Ising model on the double hcp lattice, with J₁, J₁′, J₁″, W and h

The infinite double hcp lattice has sites (0,0,0), (0,0,2) of type A and (0,1,−1), (1,0,1) of type B, repeated with periods (1,1,0), (−1,2,0) and (0,0,4), with metric R² = x² + xy + y² + 2z². Each site has a spin σ = ±1, and H = Σ J σᵢσⱼ + Σ W σᵢσⱼσₖ − Σ h σᵢ, counting each pair once, with couplings labelled by symmetry class. W acts on every image of the equilateral triangle (0,0,0), (1,1,0), (1,0,1) (3 per site).

class | R² | example | pairs per site
1 | 3 | (0,0,0) to (1,0,1), A–B | 3
1′ | 3 | (0,0,0) to (1,1,0), A–A | 3/2
1″ | 3 | (1,0,1) to (0,2,1), B–B | 3/2

Bound the ground-state energy per site, E₀, for (J₁, J₁′, J₁″, W, h) = (3, 3, −1, −1, 15), (3, 1, 2, 1, 32) and (3, 2, 1, 1, 14).

With spatial averages M = ⟨σ⟩, C = ⟨σᵢσⱼ⟩ and T = ⟨σᵢσⱼσₖ⟩, the energy per site is E = 3J₁C₁ + (3/2)J₁′C₁′ + (3/2)J₁″C₁″ + 3WT − (1/2)hM_A − (1/2)hM_B. An inequality that holds in every state of a small cluster can be averaged over all the cluster's symmetry images. That makes it a linear constraint on these moments in any configuration, periodic or not. Below, a, b, c, … are the values on a cluster's sites, in order, and brackets give the classes of their pairs. Each step adds a constraint that the last optimum violates, and minimizes E again. The steps were picked from a wider search, with the final certificate known.

For (3, 3, −1, −1, 15), E = −(15/2)M_A − (15/2)M_B + 9C₁ + (9/2)C₁′ − (3/2)C₁″ − 3T. Term by term, E ≥ −33 at the moments (M_A, M_B, C₁, C₁′, C₁″, T) = (1, 1, −1, −1, 1, 1).
On the pair a (0,0,0), b (1,0,1) [types AB; in class 1], L₁ = ⟨(1−a)(1−b)⟩ = 1 − M_A − M_B + C₁ ≥ 0. It was −2 at the last optimum; now linear programming gives E ≥ −18 at (1, −1, −1, −1, 1, 1).
On the equilateral triangle a (2,−1,0), b (0,0,0), c (1,1,0) [types AAA; all pairs in class 1′], ⟨(a+b+c)²⟩ = 3 + 6C₁′ ≥ 1, as the sum is odd, so L₂ = 1 + 3C₁′ ≥ 0. It was −2; now E ≥ −15 at (1, −1, −1, −1/3, 1, 1).
On (0,0,0), (1,1,0), (1,0,1) [types AAB; ac, bc in class 1; ab in 1′], (a+b+c)² ≥ 1 gives L₃ = 1 + 2C₁ + C₁′ ≥ 0. It was −4/3; now E ≥ −14 at (1, −1/3, −1/3, −1/3, 1, 1).
On (0,0,0), (1,1,0), (1,0,1) [types AAB; ac, bc in 1; ab in 1′; abc in T], L₄ = ⟨(1−a)(1−b)(1−c)⟩ = 1 − 2M_A − M_B + 2C₁ + C₁′ − T ≥ 0. It was −8/3; now E ≥ −10 at (−1/3, 1, −1/3, −1/3, 1, −1/3).
The certificate is E + 10 = (3/2)L₁ + (1/4)L₂ + (3/4)L₃ + 3L₄ + 3(1 − M_B) + (3/2)(1 − C₁″), in which no term is negative. From above, a search of periodic cells suggests σ = −1 only where 4x + 3z ≡ 0, 2, 4, 6 mod 12 (12-site cell). Per cell 24 of 36, 12 of 18 and 0 of 18 pairs are antiparallel, which matches the optimum, so E₀ = −10.
Relative to the ordering energy (a uniformly random configuration’s energy minus this one’s), 10, the gap went 230%, 80%, 50%, 40%, 0, and dropping one constraint reopens it to 5.0% (L₁), 5.0% (L₂), 10% (L₃) or 40% (L₄). For general couplings the multipliers are (12W + h)/2 on L₁, (6J₁′ + 12W + h − 6J₁)/12 on L₂, (6J₁ − h)/4 on L₃, −3W on L₄, −3W on (1 − M_B) and −3J₁″/2 on (1 − C₁″). Varying h alone, the proof holds for 12 ≤ h ≤ 18. Below 12 the structure is beaten by σ = −1 on type A and σ = +1 on type B, with moments (−1, 1, −1, 1, 1, 1). Above 18 it is beaten by σ = −1 only where 2x + 3z ≡ 0 mod 6 (12-site cell), with moments (1/3, 1, 1/3, −1/3, 1, −1/3).

For (3, 1, 2, 1, 32), E = −16M_A − 16M_B + 9C₁ + (3/2)C₁′ + 3C₁″ + 3T. With L₁ to L₄, E ≥ −59/2 at (1, 1, 1, −1/3, −1, −1).
On (1,0,1), (0,2,1) [types BB; in class 1″], L₅ = ⟨(1−a)(1−b)⟩ = 1 − 2M_B + C₁″ ≥ 0. It was −2; now E ≥ −47/2 at (1, 1, 1, −1/3, 1, −1).
On (0,0,0), (1,1,0) [types AA; in class 1′], L₆ = ⟨(1−a)(1−b)⟩ = 1 − 2M_A + C₁′ ≥ 0. It was −4/3; now E ≥ −43/2 at (1, 1, 1, 1, 1, −1).
On (0,0,0), (1,1,0), (1,0,1) [types AAB; ab in class 1′; abc in T], ⟨(1−a)(1+b)(1−c) + (1+a)(1−b)(1−c)⟩ = 2 − 2M_B − 2C₁′ + 2T, so L₇ = 1 − M_B − C₁′ + T ≥ 0. It was −2; now E ≥ −37/2 at (1/2, 0, −1/2, 0, −1, −1).
On (1,0,1), (2,1,1), (0,2,1) [types BBB; all pairs in class 1″], (a+b+c)² ≥ 1 gives L₈ = 1 + 3C₁″ ≥ 0. It was −2; now E ≥ −109/6 at (1/3, 1/3, −1/3, −1/3, −1/3, −1).
On the regular tetrahedron a (2,−1,0), b (0,0,0), c (1,1,0), d (1,0,1) [types AAAB; ad, bd, cd in 1; ab, ac, bc in 1′], ⟨(a+b+c+d−1)²⟩ = 5 − 6M_A − 2M_B + 6C₁ + 6C₁′ ≥ 1, so L₉ = 2 − 3M_A − M_B + 3C₁ + 3C₁′ ≥ 0. It was −4/3; now E ≥ −319/18 at (5/9, 1/3, −1/9, 1/9, −1/3, −5/9).
On the regular tetrahedron a (0,0,0), b (0,−1,1), c (1,0,1), d (−1,1,1) [types ABBB; ab, ac, ad in 1; bc, bd, cd in 1″], ⟨(a+b+c+d−1)²⟩ = 5 − 2M_A − 6M_B + 6C₁ + 6C₁″ ≥ 1, so L₁₀ = 2 − M_A − 3M_B + 3C₁ + 3C₁″ ≥ 0. It was −8/9; now E ≥ −35/2 at (1/2, 1/2, 0, 0, 0, −1/2).
The certificate is E + 35/2 = (15/2)L₁ + (9/4)L₅ + (15/4)L₆ + 3L₇ + (1/4)L₉ + (1/4)L₁₀. Take σ = −1 only at (0,0,0), (0,2,1), (0,0,2), (2,0,3), with periods (2,2,0), (−2,4,0), (0,0,4) (16-site cell). Per cell 24 of 48, 12 of 24 and 12 of 24 pairs are antiparallel, which matches the optimum, so E₀ = −35/2.
Relative to the ordering energy, 35/2, the gap went 69%, 34%, 23%, 5.7%, 3.8%, 1.3%, 0, and dropping one constraint reopens it to 11% (L₅), 23% (L₆), 23% (L₇), 1.3% (L₉) or 1.3% (L₁₀). Dropping just L₁ costs nothing. The simpler choice of σ = −1 only where 2x + 3z ≡ 1 mod 6 (12-site cell) has moments (1, 1/3, 1/3, 1, −1/3, 1/3), so the certificate's nonzero term is L₉ = 8/3, and it lies (1/4)·(8/3) = 2/3 above the lower bound.

For (3, 2, 1, 1, 14), E = −7M_A − 7M_B + 9C₁ + 3C₁′ + (3/2)C₁″ + 3T. With L₁ to L₁₀, E ≥ −19/2 at (1, −1, −1, 1, −1/3, −1).
On a (0,1,−1), b (0,0,0), c (1,1,0), d (−1,2,0), e (1,0,1), f (0,2,1) [types BAAABB], add these lines, whose means follow the arrows:
  2c → 2M_A
  −(e + f) → −2M_B
  ab + ad + be + ce + cf + df → 6C₁
  2ef → 2C₁″
  abc + acd + bce + cdf → 4T
Over 2⁶ states the least sum is −4, so L₁₁ = 2 + M_A − M_B + 3C₁ + C₁″ + 2T ≥ 0. It was −4/3; now E ≥ −125/14 at (5/7, −1/7, −3/7, 3/7, −1/7, −5/7).
The certificate is E + 125/14 = (12/7)L₁ + (3/14)L₆ + (15/7)L₇ + (23/14)L₉ + (5/14)L₁₀ + (3/7)L₁₁. Take σ = −1 only where 4x − y ≡ 0, 2, 7, 8, 10, 11, 13, 14, 19 mod 21 (28-site cell). Per cell 60 of 84, 12 of 42 and 24 of 42 pairs are antiparallel, which matches the optimum, so E₀ = −125/14.
Relative to the ordering energy, 125/14, the gap went 6.4%, 0, and dropping one constraint reopens it to 0.80% (L₆), 12% (L₇), 16% (L₉), 3.9% (L₁₀) or 6.4% (L₁₁). Dropping just L₁ costs nothing. As C₁″ = −1/7 − (3/7)L₁ + (4/7)L₆ − (2/7)L₇ − (2/7)L₉ + (2/7)L₁₀ + (1/7)L₁₁, any configuration within ε of E₀ has −1/7 − (1/4)ε ≤ C₁″ ≤ −1/7 + (8/3)ε.

The searches whose results were kept took 0.8 s.